Blume–Capel model on the square-kagome lattice, with J₁, J₂, J₃ and D

The infinite square-kagome lattice has sites (−1,−1), (1,−1), (−1,1), (1,1) of type A and (3,0), (0,3) of type B, repeated with periods (6,0) and (0,6), with metric R² = x² + y². Each site has a spin S = 0 or ±1, and H = Σ J SᵢSⱼ + Σ D Sᵢ², counting each pair once, with couplings labelled by symmetry class.

class | R² | example | pairs per site
1 | 4 | (−1,1) to (1,1), A–A | 2/3
2 | 5 | (1,1) to (3,0), A–B | 4/3
3 | 8 | (−1,−1) to (1,1), A–A | 1/3

Bound the ground-state energy per site, E₀, for (J₁, J₂, J₃, D) = (4, −1, 4, 1), (3, −3, 1, 3), (4, 2, 2, 3) and (12, 1, 4, −1).

With spatial averages Q = ⟨S²⟩ and C = ⟨SᵢSⱼ⟩, the energy per site is E = (2/3)J₁C₁ + (4/3)J₂C₂ + (1/3)J₃C₃ + (2/3)DQ_A + (1/3)DQ_B. An inequality that holds in every state of a small cluster can be averaged over all the cluster's symmetry images. That makes it a linear constraint on these moments in any configuration, periodic or not. Below, a, b, c, … are the values on a cluster's sites, in order, and brackets give the classes of their pairs. Each step adds a constraint that the last optimum violates, and minimizes E again. The steps were picked from a wider search, with the final certificate known.

For (4, −1, 4, 1), E = (2/3)Q_A + (1/3)Q_B + (8/3)C₁ − (4/3)C₂ + (4/3)C₃. Term by term, E ≥ −16/3 at the moments (Q_A, Q_B, C₁, C₂, C₃) = (0, 0, −1, 1, −1).
On the pair a (−1,1), b (1,1) [types AA; in class 1], a² + b² + 2ab ≥ 0 in all 3² states, so L₁ = Q_A + C₁ ≥ 0. It was −1 at the last optimum; now linear programming gives E ≥ −14/3 at (1, 0, −1, 1, −1).
On (3,0), (1,1) [types BA; in class 2], a² − ab ≥ 0 in all 3² states, so L₂ = Q_B − C₂ ≥ 0. It was −1; now E ≥ −13/3 at (1, 1, −1, 1, −1).
On the right triangle a (1,−1), b (−1,1), c (1,1) [types AAA; ac, bc in class 1; ab in 3], ab + ac + bc ≥ −1 in all 3³ states, so L₃ = 1 + 2C₁ + C₃ ≥ 0. It was −2; now E ≥ −7/3 at (0, 1, 0, 1, −1).
On (1,−1), (3,0), (1,1) [types ABA; ac in 1; ab, bc in 2], a² + 2b² + c² − 3ab + 2ac − 3bc ≥ 0 in all 3³ states, so L₄ = Q_A + Q_B + C₁ − 3C₂ ≥ 0. It was −2; now E ≥ −13/9 at (0, 1, 0, 1/3, −1).
On the sites of L₃, a² + b² + 2ab + ac + bc ≥ 0 in all 3³ states, so L₅ = Q_A + C₁ + C₃ ≥ 0. It was −1; now E ≥ −11/9 at (1, 1, 0, 2/3, −1).
On the sites of L₄, −ab + ac − bc ≥ −1 in all 3³ states, so L₆ = 1 + C₁ − 2C₂ ≥ 0. It was −1/3; now E ≥ −7/6 at (1, 1/2, 0, 1/2, −1).
The certificate is E + 7/6 = (11/12)L₃ + (1/3)L₄ + (1/3)L₅ + (1/6)L₆ + (1/12)(1 + C₃), in which no term is negative. From above, a search of periodic cells suggests S = 0 at (−3,0), (3,0); S = −1 at (−1,1), (1,1), (0,3), (−1,5), (1,5); otherwise S = +1, with periods (6,6), (6,−6) (12-site cell). Per cell SᵢSⱼ sums to 0 over 8, 8 over 16 and −4 over 4 pairs, which matches the optimum, so E₀ = −7/6.
Relative to the ordering energy (a uniformly random configuration’s energy minus this one’s), 2/3 + 7/6 = 11/6, the gap went 227%, 191%, 173%, 64%, 15%, 3.0%, 0, and dropping one constraint reopens it to 45% (L₃), 4.5% (L₄), 15% (L₅) or 3.0% (L₆). For general couplings the multipliers are (4J₁ + 4J₂ − D)/12 on L₃, D/3 on L₄, D/3 on L₅, (−4J₂ − 3D)/6 on L₆ and (4J₃ − 4J₁ − 4J₂ − 3D)/12 on (1 + C₃). Varying J₂ alone, the proof holds for −15/4 ≤ J₂ ≤ −3/4.

For (3, −3, 1, 3), E = 2Q_A + Q_B + 2C₁ − 4C₂ + (1/3)C₃. With L₁ to L₆, E ≥ −1/3 at (0, 1, 0, 1/3, 0).
On the sites of L₄, a² + c² − ab + 2ac − bc ≥ 0 in all 3³ states, so L₇ = Q_A + C₁ − C₂ ≥ 0. It was −1/3; now E ≥ −1/6 at (0, 1, 1/2, 1/2, −1/2).
The certificate is E + 1/6 = (7/6)L₄ + (1/3)L₅ + (1/2)L₇ + (1/6)(1 − Q_B). Take S = −1 where x − y ≡ 2, 3, 4 mod 12; S = +1 for 8, 9, 10; otherwise S = 0 (12-site cell). Per cell SᵢSⱼ sums to 0 over 8, 8 over 16 and −2 over 4 pairs, and the moments are (1/2, 1, 0, 1/2, −1/2), so E₀ = −1/6.
Relative to the ordering energy, 2 + 1/6 = 13/6, the gap went 7.7%, 0, and dropping one constraint reopens it to 54% (L₄), 7.7% (L₅) or 7.7% (L₇). The simpler choice of S = −1 where x + y ≡ 2, 4 mod 6; S = +1 for 0; otherwise S = 0 (6-site cell) has moments (1, 0, −1, 0, 1), so the certificate's nonzero terms are L₅ = 1 and 1 − Q_B = 1, and it lies (1/3)·1 + (1/6)·1 = 1/2 above the lower bound.

For (4, 2, 2, 3), E = 2Q_A + Q_B + (8/3)C₁ + (8/3)C₂ + (2/3)C₃. With L₁ to L₇, E ≥ −3 at (1/2, 0, −1/2, −1, 0).
On the sites of L₂, a² + ab ≥ 0 in all 3² states, so L₈ = Q_B + C₂ ≥ 0. It was −1; now E ≥ −2 at (1/2, 1, −1/2, −1, 0).
On the sites of L₄, a² + 2b² + c² + 3ab + 2ac + 3bc ≥ 0 in all 3³ states, so L₉ = Q_A + Q_B + C₁ + 3C₂ ≥ 0. It was −2; now E ≥ −1/3 at (1/2, 0, −1/2, 0, 0).
On the sites of L₃, a² + b² + 2c² + 2ab + 3ac + 3bc ≥ 0 in all 3³ states, so L₁₀ = 2Q_A + 3C₁ + C₃ ≥ 0. It was −1/2; now E ≥ −1/18 at (2/3, 1/6, −1/3, −1/6, −1/3).
On the square a (−1,−1), b (1,−1), c (−1,1), d (1,1) [types AAAA], add these lines, whose means follow the arrows:
  a² + b² + c² + d² → 4Q_A
  2(ab + ac + bd + cd) → 8C₁
  2(ad + bc) → 4C₃
Over 3⁴ states the least sum is 0, so L₁₁ = Q_A + 2C₁ + C₃ ≥ 0. It was −1/3; now E ≥ 0 at (0, 0, 0, 0, 0).
The certificate is E = (4/9)L₁ + (8/9)L₉ + (2/3)L₁₁ + (1/9)Q_B. Take S = −1 where x + y ≡ 2, 4 mod 6; S = +1 for 0; otherwise S = 0 (6-site cell). Per cell SᵢSⱼ sums to −4 over 4, 0 over 8 and 2 over 2 pairs, and the moments are (1, 0, −1, 0, 1), so E₀ = 0.
Relative to the ordering energy, 2, the gap went 150%, 100%, 17%, 2.8%, 0, and dropping one constraint reopens it to 83% (L₉) or 2.8% (L₁₁). Dropping just L₁ costs nothing.

For (12, 1, 4, −1), E = −(2/3)Q_A − (1/3)Q_B + 8C₁ + (4/3)C₂ + (4/3)C₃. With L₁ to L₁₁, E ≥ −73/9 at (1, 1, −1, −1/3, 1).
On the sites of L₄, a² + c² + ab + 2ac + bc ≥ 0 in all 3³ states, so L₁₂ = Q_A + C₁ + C₂ ≥ 0. It was −1/3; now E ≥ −23/3 at (1, 1, −1, 0, 1).
The certificate is E + 23/3 = (4/3)L₃ + (4/3)L₁₂ + 2(1 − Q_A) + (1/3)(1 − Q_B) + 4(1 + C₁). Take S = −1 where x + y ≡ 1, 2 mod 3; otherwise S = +1 (6-site cell). Per cell SᵢSⱼ sums to −4 over 4, 0 over 8 and 2 over 2 pairs, which matches the optimum, so E₀ = −23/3.
Relative to the ordering energy, −2/3 + 23/3 = 7, the gap went 6.3%, 0, and dropping one constraint reopens it to 6.3% (L₁₂). Dropping just L₃ costs nothing. In this structure (0,3) and (3,0) and their periodic copies can each change at no cost, and no two share a term, so the residual entropy is at least (1/3) ln 2 per site.

The searches whose results were kept took 0.09 s.